The anatomy of a DQG certificate for HBeCl with Be–Cl at 2.6 Å, (8e, 8o)

The model geometry is linear, with these bond lengths in Å: Be–Cl 1.82; Be–H 1.33. From there Be–Cl is set to 2.6 Å, the pieces moving rigidly. H is the Coulomb Hamiltonian of 8 electrons in the 8 natural orbitals of a ¹A₁ CASSCF/cc-pVDZ solution, with 7 inner orbitals (5 a₁, 1 b₁, 1 b₂) kept full. This finite model is defined by its integrals in double precision, and its lower bounds say nothing about the continuum.

Orbitals (C2v labels; main atomic weights; outer means beyond the valence shells):
1 (b₁), 2 (b₂): Cl 3pπ
3 (a₁): σ(Be–H); H 1s 63%, Be 2s 29%
4 (a₁): σ(Be–Cl); Cl 3p 76%, Cl 3s 10%
5 (a₁): σ*(Be–Cl, Be–H); Be 2s 45%, H 1s 14%, non-valence 26%
6 (a₁): σ*(Be–H); Be 2p 57%, H 1s 17%, non-valence 18%
7 (b₁), 8 (b₂): outer Cl dπ

The determinant Φ with occupations |22220000⟩ lies at −474.7037 hartree. E is H's lowest singlet eigenvalue, in millihartree (mEh) from there, and −E will be called the correlation energy. Which spin and symmetry blocks of the D, Q and G conditions carry the lower bound, and which squares hold its slack?

Energy bounds are rounded outwards (lower ones down, upper ones up). The gaps and percentages that follow come from the printed numbers, except the channels' shares in Φ and Ψ, which are rounded to add up to 100%.

⟨H⟩ is linear in the one- and two-electron density matrices (the moments), so its minimum under conditions that every state obeys is a lower bound, here certified in interval arithmetic. The minimizing moments are called the optimum. With annihilators a, occupations n = a†a and their total N, ⟨B†B⟩ ≥ 0 for any linear combination B of monomials aa (D), a†a† (Q) or a†a (G). For aaa (T1) or a†aa (T2), the three-electron terms cancel in ⟨B†B + BB†⟩ ≥ 0. T2′ is ⟨B†B + CC†⟩ ≥ 0, where C is of type a†aa and B adds single annihilators to it. The moments are spin-invariant, and obey the sum rules ⟨X(N − 8)⟩ = ⟨XS_z⟩ = 0 for X = 1 or a†a. So the 8 electrons form 10 singlet and 18 triplet pairs, as do the 8 holes. The singlet operators are P(p,q) = (a_p↑a_q↓ + a_q↑a_p↓)/√2, P(p,p) = a_p↑a_p↓ and C(p,q) = (a†_p↑a_q↑ + a†_p↓a_q↓)/√2, and the triplets are represented by R(p,q) = a_p↑a_q↑ and M(p,q) = a†_p↑a_q↓. Each condition thus splits into a singlet and a triplet channel, which are matrices with a row for each operator.

Full CI (492 ¹A₁ functions) gives a state Ψ with the leading weights |22220000⟩ 0.963, |22202000⟩ 0.0053, |22021100⟩ 0.0044, |12211010⟩ 0.0038, |21211001⟩ 0.0038, |22020200⟩ 0.0033 and occupations 1.989, 1.989, 1.979, 1.969, 0.031, 0.018, 0.013, 0.013. Ψ proves E ≤ −62.9737 and is numerically exact, so a lower bound's gap to that is its own slack. DQG gives E ≥ −67.85 in 0.2 s, a gap of 4.8763 mEh, or 7.7% of the correlation energy.

The multipliers found write H − L = Σ w B†B, with L the bound and w ≥ 0 in mEh, up to the sum rules and the spin average. So in Φ the squares add up to −L = 67.85 mEh. These are the largest, with the leading terms of each normalized B (all such details are uncertified).
block | terms of B that annihilate Φ | its other terms | w | ⟨B†B⟩ in Φ | product
G singlet A₁ | 0.45 C(1,7) + 0.45 C(2,8) − 0.35 C(4,6) + … | 0.28 C(3,3) − 0.10 C(1,1) − 0.10 C(2,2) − 0.09 C(5,4) − 0.08 C(4,4) + … | 778 | 0.024 | 18.7
G singlet A₁ | 0.34 C(6,6) − 0.34 C(5,6) + 0.34 C(4,5) + … | 0.48 C(3,3) − 0.17 C(1,1) − 0.17 C(2,2) − 0.13 C(4,4) + … | 1426 | 0.012 | 17.1
G singlet A₁ | 0.80 C(3,6) − 0.40 C(3,5) + 0.21 C(1,7) + … | 0.16 C(3,3) + 0.07 C(6,3) − 0.07 C(1,1) − 0.07 C(2,2) − 0.05 C(5,3) + … | 622 | 0.011 | 6.84
D singlet A₁ | 0.62 P(7,7) + 0.62 P(8,8) + 0.29 P(5,6) + … | 0.09 P(4,4) + 0.03 P(1,1) + 0.03 P(2,2) − 0.02 P(3,4) | 516 | 0.011 | 5.68
That is 71% of the sum.

In Ψ they add up to the gap, and the bound would be exact if every B annihilated Ψ. These are the largest there.
block | terms of B that annihilate Φ | its other terms | w | ⟨B†B⟩ in Ψ | product
D triplet A₁ | 0.70 R(1,7) + 0.70 R(2,8) + … | none above 0.01 | 447 | 0.0012 | 0.536
D singlet A₁ | 0.53 P(1,7) + 0.53 P(2,8) − 0.43 P(4,5) + … | −0.02 P(4,4) + … | 133 | 0.0036 | 0.479
G singlet A₁ | 0.34 C(6,6) − 0.34 C(5,6) + 0.34 C(4,5) + … | 0.48 C(3,3) − 0.17 C(1,1) − 0.17 C(2,2) − 0.13 C(4,4) + … | 1426 | 0.00018 | 0.257
G singlet A₁ | 0.62 C(4,5) + 0.34 C(1,7) + 0.34 C(2,8) + … | 0.33 C(4,4) − 0.14 C(1,1) − 0.14 C(2,2) + … | 158 | 0.0015 | 0.237
That is 31% of the sum.

Each channel's share of those two sums, over all its squares before rounding, and the bound without it:
channel | rows | in Φ | in Ψ | E ≥ without it | factor on the gap
D singlet | 36 | 13% | 19% | −71.08 | ×1.66
D triplet | 28 | < 1% | 16% | −67.94 | ×1.02
Q singlet | 36 | 12% | 6% | −70.93 | ×1.63
Q triplet | 28 | < 1% | < 1% | −67.85 | ×1.00
G singlet | 64 | 68% | 33% | −264 | ×41.2
G triplet | 64 | 7% | 26% | −70.25 | ×1.49

Without the G singlet, the optimum violates G, for example on orbitals 1, 2 [Cl 3pπ] and 7, 8 [outer Cl dπ]. Take B₁ = a†₈↑a₂↑, B₂ = a†₈↓a₂↓ and B₃ = a†₁↑a₇↑.
rounded mean of | Ψ | optimum
B₁†B₁ = n₂↑(1−n₈↑) = n₂↑ − n₂↑n₈↑ | 0.993 | 0.953
B₂†B₂ = n₂↓(1−n₈↓) = n₂↓ − n₂↓n₈↓ | 0.993 | 0.953
B₃†B₃ = (1−n₁↑)n₇↑ = n₇↑ − n₁↑n₇↑ | 0.005 | 0.047
B₁†B₂ = a†₂↑a₈↑a†₈↓a₂↓ = −a†₂↑a†₈↓a₈↑a₂↓ | 0.004 | 0.000
B₁†B₃ = a†₂↑a₈↑a†₁↑a₇↑ = a†₁↑a†₂↑a₈↑a₇↑ | −0.020 | −0.205
B₂†B₃ = a†₂↓a₈↓a†₁↑a₇↑ = a†₁↑a†₂↓a₈↓a₇↑ | −0.028 | −0.202
For B = B₁ + B₂ + 4B₃, the last column gives ⟨B†B⟩ = 0.953 + 0.953 + 16×0.047 + 2×0.000 − 8×0.205 − 8×0.202 = −0.598, against 1.690 in Ψ.

Without the D singlet, the optimum violates D, for example on orbitals 4 [σ(Be–Cl)] and 7, 8 [outer Cl dπ]. Take B₁ = a₄↓a₄↑, B₂ = a₇↓a₇↑ and B₃ = a₈↓a₈↑.
rounded mean of | Ψ | optimum
B₁†B₁ = n₄↑n₄↓ | 0.9788 | 0.9805
B₂†B₂ = n₇↑n₇↓ | 0.0029 | 0.0032
B₃†B₃ = n₈↑n₈↓ | 0.0029 | 0.0032
B₁†B₂ = a†₄↑a†₄↓a₇↓a₇↑ | −0.0335 | −0.0490
B₁†B₃ = a†₄↑a†₄↓a₈↓a₈↑ | −0.0335 | −0.0490
B₂†B₃ = a†₇↑a†₇↓a₈↓a₈↑ | 0.0016 | −0.0013
For B = B₁ + 7B₂ + 7B₃, the last column gives ⟨B†B⟩ = 0.9805 + 49×0.0032 + 49×0.0032 − 14×0.0490 − 14×0.0490 − 98×0.0013 = −0.2053, against 0.4818 in Ψ.

Without the Q singlet, the optimum violates Q, for example on orbitals 1, 2 [Cl 3pπ] and 3 [σ(Be–H)]. Take B₁ = a†₃↑a†₃↓, B₂ = a†₁↑a†₁↓ and B₃ = a†₂↑a†₂↓.
rounded mean of | Ψ | optimum
B₁†B₁ = (1−n₃↑)(1−n₃↓) = 1 − n₃↑ − n₃↓ + n₃↑n₃↓ | 0.0097 | 0.0091
B₂†B₂ = (1−n₁↑)(1−n₁↓) = 1 − n₁↑ − n₁↓ + n₁↑n₁↓ | 0.0020 | 0.0022
B₃†B₃ = (1−n₂↑)(1−n₂↓) = 1 − n₂↑ − n₂↓ + n₂↑n₂↓ | 0.0020 | 0.0022
B₁†B₂ = a₃↓a₃↑a†₁↑a†₁↓ = a†₁↑a†₁↓a₃↓a₃↑ | 0.0002 | −0.0046
B₁†B₃ = a₃↓a₃↑a†₂↑a†₂↓ = a†₂↑a†₂↓a₃↓a₃↑ | 0.0002 | −0.0046
B₂†B₃ = a₁↓a₁↑a†₂↑a†₂↓ = a†₂↑a†₂↓a₁↓a₁↑ | 0.0007 | −0.0024
For B = B₁ + B₂ + B₃, the last column gives ⟨B†B⟩ = 0.0091 + 0.0022 + 0.0022 − 2×0.0046 − 2×0.0046 − 2×0.0024 = −0.0097, against 0.0159 in Ψ.

Without the G triplet, the optimum violates G, for example on orbitals 3 [σ(Be–H)], 5 [σ*(Be–Cl, Be–H)] and 6 [σ*(Be–H)]. Take B₁ = a†₃↑a₆↓ and B₂ = a†₃↑a₅↓.
rounded mean of | Ψ | optimum
B₁†B₁ = (1−n₃↑)n₆↓ = n₆↓ − n₃↑n₆↓ | 0.0061 | 0.0066
B₂†B₂ = (1−n₃↑)n₅↓ = n₅↓ − n₃↑n₅↓ | 0.0043 | 0.0022
B₁†B₂ = (1 − n₃↑)a†₆↓a₅↓ | −0.0048 | −0.0054
In the last column the cross term's size exceeds the Cauchy–Schwarz limit √(0.0066×0.0022) = 0.0038. For B = B₁ + B₂, ⟨B†B⟩ = 0.0066 + 0.0022 − 2×0.0054 = −0.0020, against 0.0008 in Ψ.

Dropping a single symmetry block of G gives these lower bounds, and factors on the gap.
symmetry | rows | singlet | triplet
A₁ | 24 | −262.2 (×40.9) | −69.49 (×1.34)
A₂ | 8 | −68.79 (×1.19) | −67.99 (×1.03)
B₁ | 16 | −68.80 (×1.19) | −68.31 (×1.09)
B₂ | 16 | −68.80 (×1.19) | −68.31 (×1.09)

Adding three-index channels to DQG, one at a time:
added | rows | E ≥ | gap closed | seconds
T1 doublet | 168 | −64.056 | 78% | 0.3
T1 quartet | 56 | −66.93 | 19% | 0.2
T2′ doublet | 520 | −63.0346 | 99% | 1.8
T2′ quartet | 224 | −63.903 | 81% | 0.3
all four | 968 | −63.0340 | 99% | 2.6